Building Bazley's bound for ¹A₁, ³B₂ and ¹B₂ in H₅³⁺ (zigzag, R = 3 bohr)

Two electrons move in the continuum around fixed nuclei: H(1), H(2), H(3), H(4) and H(5) form a planar zigzag with bonds R and angles of 120°, where R = 3. In atomic units Ĥ = h₁ + h₂ + 1/r₁₂, with h = −∇²/2 − 1/r_H(1) − 1/r_H(2) − 1/r_H(3) − 1/r_H(4) − 1/r_H(5). Energies omit the nuclear repulsion, 4·1/3 + 3·1/5.196 + 2·1/7.937 + 1/10.392 ≈ 2.259. The point group is C2v, with H(1) at (0, −5.20, −0.60), H(2) at (0, −2.60, 0.90) and H(3) at (0, 0, −0.60) and the others placed by symmetry. In each of the sectors ¹A₁ (totally symmetric), ³B₂ (transforming like y) and ¹B₂, the levels are E₀ ≤ E₁ ≤ …, with each multiplet counted once. Which configurations carry the lower bound on E₀?

Bounds are rounded outwards (lower ones down, upper ones up), and M's diagonal is rounded up with a margin. Gaps and percentages come from the printed numbers.

The states of h below −0.56 are counted by the eigenvalues above 1 of its Birman–Schwinger kernel. Expanding that in 2530 Sturmians, with a bound on the rest, shows that eigenvalue number 25 is at most 0.997, so there are only 24: 9×a₁ + 8×b₂ + 4×b₁ + 3×a₂. Gaussian orbitals |i⟩ approximate those, and a₁ + b₂ more allow for correlation. Bounds on their residuals prove h ≥ Σ eᵢ|i⟩⟨i| − 0.56(1 − P), where P projects on all 26. These are the main ones used below, with their radius about the centre of charge, their mean inverse distance from each kind of centre (which shows where they sit) and their e:

orbital | √⟨r²⟩ | ⟨1/r_H(1)⟩ | ⟨1/r_H(2)⟩ | ⟨1/r_H(3)⟩ | e
1a₁ | 2.24 | 0.21 | 0.45 | 0.76 | −1.6222
1b₂ | 3.36 | 0.27 | 0.58 | 0.33 | −1.4899
2a₁ | 3.53 | 0.31 | 0.43 | 0.60 | −1.3692
2b₂ | 4.97 | 0.53 | 0.31 | 0.23 | −1.2031
3a₁ | 4.5 | 0.44 | 0.35 | 0.33 | −1.1924
1b₁ | 3.2 | 0.19 | 0.30 | 0.38 | −1.0036
4a₁ | 3.6 | 0.25 | 0.33 | 0.36 | −0.9460
3b₂ | 3.8 | 0.22 | 0.32 | 0.35 | −0.9164
1a₂ | 4.2 | 0.22 | 0.29 | 0.27 | −0.8740
5a₁ | 4.1 | 0.18 | 0.26 | 0.36 | −0.8392
6a₁ | 4.9 | 0.22 | 0.27 | 0.30 | −0.7780
4b₂ | 5.3 | 0.20 | 0.26 | 0.21 | −0.7209

Without repulsion a configuration has its bare energy, the sum of its e. A state with an electron outside P is only known to lie above −1.6222 − 0.56 = −2.1822, a ceiling on every bound from these orbitals. Bazley's projection restores part of the repulsion: by Cauchy–Schwarz, 1/r₁₂ is at least the operator that is (Q r₁₂ Q)⁻¹ on a set Q of configurations and 0 elsewhere, so that replacement lowers every level. A bound is set either by an eigenvalue of the matrix inside Q or by something left outside. Q starts from the lowest configuration. Each later step adds the lowest one outside if that holds the bound down, and otherwise the one that gains most at that step. The first few give a certificate: with their bare energies D on a diagonal and a rounded matrix M ≥ Q r₁₂ Q, completing squares in D + M⁻¹ − x leaves as many negative ones as there are eigenvalues below x. That is done with the exact M⁻¹ and shown rounded, without terms under 0.0005, and rounding M and x can leave it a little below the table's row for the same configurations. The conclusions use each table's last row, and not these short certificates.

¹A₁ has 10·11/2 (a₁⊗a₁) + 9·10/2 (b₂⊗b₂) + 4·5/2 (b₁⊗b₁) + 3·4/2 (a₂⊗a₂) = 116 configurations. From above, 256 correlated Gaussians give −2.8979, which leaves 0.3465 to recover from bare (1a₁)².

added to Q | its bare energy | bound set by | E₀ ≥ | recovered
(1a₁)² | −1.6222 − 1.6222 = −3.2444 | 1a₁ 2a₁ | −2.9914 | 73.0%
1a₁ 2a₁ | −1.6222 − 1.3692 = −2.9914 | (1b₂)² | −2.9798 | 76.4%
(1b₂)² | −1.4899 − 1.4899 = −2.9798 | Q's matrix | −2.9111 | 96.2%
1a₁ 5a₁ | −1.6222 − 0.8392 = −2.4614 | Q's matrix | −2.9098 | 96.6%
1a₁ 6a₁ | −1.6222 − 0.7780 = −2.4002 | Q's matrix | −2.9092 | 96.7%
(1b₁)² | −1.0036 − 1.0036 = −2.0072 | Q's matrix | −2.9087 | 96.9%
1a₁ 3a₁ | −1.6222 − 1.1924 = −2.8146 | Q's matrix | −2.9084 | 97.0%
all 116 |  | Q's matrix | −2.9058 | 97.7%

For the first four, with x = −2.912:

rows of M | rows of M⁻¹, to four decimals | diagonal of D + M⁻¹ − x
2.84  −0.85  0.83  −0.36 | 0.3962  0.0773  −0.0554  0.0372 | 0.0638
−0.85  3.46  −1.37  −0.18 | 0.0773  0.3488  0.1007  0.0185 | 0.2694
0.83  −1.37  4.09  0.10 | −0.0554  0.1007  0.2896  −0.0071 | 0.2218
−0.36  −0.18  0.10  4.36 | 0.0372  0.0185  −0.0071  0.2334 | 0.6840

The quadratic form is about 0.684(v₄ + 0.054v₁ + 0.027v₂ − 0.010v₃)² + 0.269(v₂ + 0.284v₁ + 0.375v₃)² + 0.184(v₃ − 0.455v₁)² + 0.0020v₁². Outside Q nothing is below 1a₁ 3a₁ at −2.8146, so E₀ ≥ −2.912, against the table's −2.9098. Ignoring everything outside Q, (1a₁)² alone, with its own ⟨r₁₂⟩, would give the false −3.2444 + 1/2.830 ≈ −2.891. Using only M's diagonal would give −2.892, which is 0.0059 above the upper bound.

³B₂ has 10·9 (a₁⊗b₂) + 4·3 (b₁⊗a₂) = 102 configurations. From above, 256 correlated Gaussians give −2.8774, which leaves 0.2347 to recover from bare 1a₁ 1b₂.

added to Q | its bare energy | bound set by | E₀ ≥ | recovered
1a₁ 1b₂ | −1.6222 − 1.4899 = −3.1121 | Q's matrix | −2.8895 | 94.8%
1b₂ 2a₁ | −1.4899 − 1.3692 = −2.8591 | Q's matrix | −2.8876 | 95.7%
1a₁ 2b₂ | −1.6222 − 1.2031 = −2.8253 | Q's matrix | −2.8867 | 96.0%
1b₂ 4a₁ | −1.4899 − 0.9460 = −2.4359 | Q's matrix | −2.8862 | 96.3%
2a₁ 3b₂ | −1.3692 − 0.9164 = −2.2856 | Q's matrix | −2.8858 | 96.4%
1b₂ 6a₁ | −1.4899 − 0.7780 = −2.2679 | Q's matrix | −2.8854 | 96.6%
1a₁ 4b₂ | −1.6222 − 0.7209 = −2.3431 | Q's matrix | −2.8851 | 96.7%
all 102 |  | Q's matrix | −2.8831 | 97.6%

For the first three, with x = −2.888:

rows of M | rows of M⁻¹, to four decimals | diagonal of D + M⁻¹ − x
4.50  −1.24  −0.64 | 0.2401  0.0520  0.0247 | 0.0160
−1.24  5.48  0.52 | 0.0520  0.1955  −0.0134 | 0.2244
−0.64  0.52  5.12 | 0.0247  −0.0134  0.1998 | 0.2625

The quadratic form is about 0.262(v₃ + 0.094v₁ − 0.051v₂)² + 0.224(v₂ + 0.238v₁)² + 0.0010v₁². Outside Q nothing is below 1b₂ 3a₁ at −2.6823, so E₀ ≥ −2.888, against the table's −2.8867.

¹B₂ has 10·9 (a₁⊗b₂) + 4·3 (b₁⊗a₂) = 102 configurations. From above, 256 correlated Gaussians give −2.7523, which leaves 0.3598 to recover from bare 1a₁ 1b₂.

added to Q | its bare energy | bound set by | E₀ ≥ | recovered
1a₁ 1b₂ | −1.6222 − 1.4899 = −3.1121 | 1b₂ 2a₁ | −2.8591 | 70.3%
1b₂ 2a₁ | −1.4899 − 1.3692 = −2.8591 | 1a₁ 2b₂ | −2.8253 | 79.7%
1a₁ 2b₂ | −1.6222 − 1.2031 = −2.8253 | Q's matrix | −2.7722 | 94.5%
1a₁ 3b₂ | −1.6222 − 0.9164 = −2.5386 | Q's matrix | −2.7702 | 95.0%
1b₂ 5a₁ | −1.4899 − 0.8392 = −2.3291 | Q's matrix | −2.7693 | 95.3%
1a₁ 4b₂ | −1.6222 − 0.7209 = −2.3431 | Q's matrix | −2.7683 | 95.6%
1b₁ 1a₂ | −1.0036 − 0.8740 = −1.8776 | Q's matrix | −2.7678 | 95.7%
all 102 |  | Q's matrix | −2.7647 | 96.6%

For the first four, with x = −2.772:

rows of M | rows of M⁻¹, to four decimals | diagonal of D + M⁻¹ − x
2.84  −0.70  −0.80  0.38 | 0.3884  0.0724  0.0525  −0.0269 | 0.0483
−0.70  3.11  0.62  −0.52 | 0.0724  0.3505  −0.0313  0.0383 | 0.2634
−0.80  0.62  5.04  −0.04 | 0.0525  −0.0313  0.2105  −0.0069 | 0.1572
0.38  −0.52  −0.04  4.01 | −0.0269  0.0383  −0.0069  0.2568 | 0.4902

The quadratic form is about 0.490(v₄ − 0.055v₁ + 0.078v₂ − 0.014v₃)² + 0.260(v₂ + 0.286v₁ − 0.118v₃)² + 0.154(v₃ + 0.397v₁)² + 0.0012v₁². Outside Q nothing is below 1b₂ 3a₁ at −2.6823, so E₀ ≥ −2.772, against the table's −2.7702.

Taking out of the full Q every configuration with an orbital of one symmetry lowers the bounds by:

orbitals | ¹A₁ | ³B₂ | ¹B₂
a₁ | 0.3386 (to bare (1a₁)²) | 0.2290 (to bare 1a₁ 1b₂) | 0.3474 (to bare 1a₁ 1b₂)
b₂ | 0.0740 (to bare (1b₂)²) | 0.2290 (to bare 1a₁ 1b₂) | 0.3474 (to bare 1a₁ 1b₂)
b₁ | 0.0007 | 0.0002 | 0.0007
a₂ | under 0.0001 | 0.0002 | 0.0007

The full bounds took 57 s. In the vector that attains each (uncertified), the slack comes from the projected repulsion and from replacing h by e. Those two parts reach from the unrounded bound up to that vector's own true energy, and so need not add up to the gap to the Gaussians' upper bound. That gap is also given relative to the ionization energy (the ion's ground energy, from a separate trial function, less this level's upper bound: −1.621 + 2.897 = 1.276 for ¹A₁, −1.621 + 2.877 = 1.256 for ³B₂, −1.621 + 2.752 = 1.131 for ¹B₂).

sector | leading weights | true − projected repulsion | ⟨h₁ + h₂⟩ − bare | gap
¹A₁ | (1a₁)² 0.674, (1b₂)² 0.162, 1a₁ 2a₁ 0.156 | 0.2590 − 0.2521 = 0.0069 | 0.0036 | 0.0079 (0.62%)
³B₂ | 1a₁ 1b₂ 0.923, 1b₂ 2a₁ 0.061, 1a₁ 2b₂ 0.012 | 0.2099 − 0.2081 = 0.0018 | 0.0043 | 0.0057 (0.45%)
¹B₂ | 1a₁ 1b₂ 0.749, 1a₁ 2b₂ 0.146, 1b₂ 2a₁ 0.094 | 0.2851 − 0.2752 = 0.0099 | 0.0062 | 0.0124 (1.1%)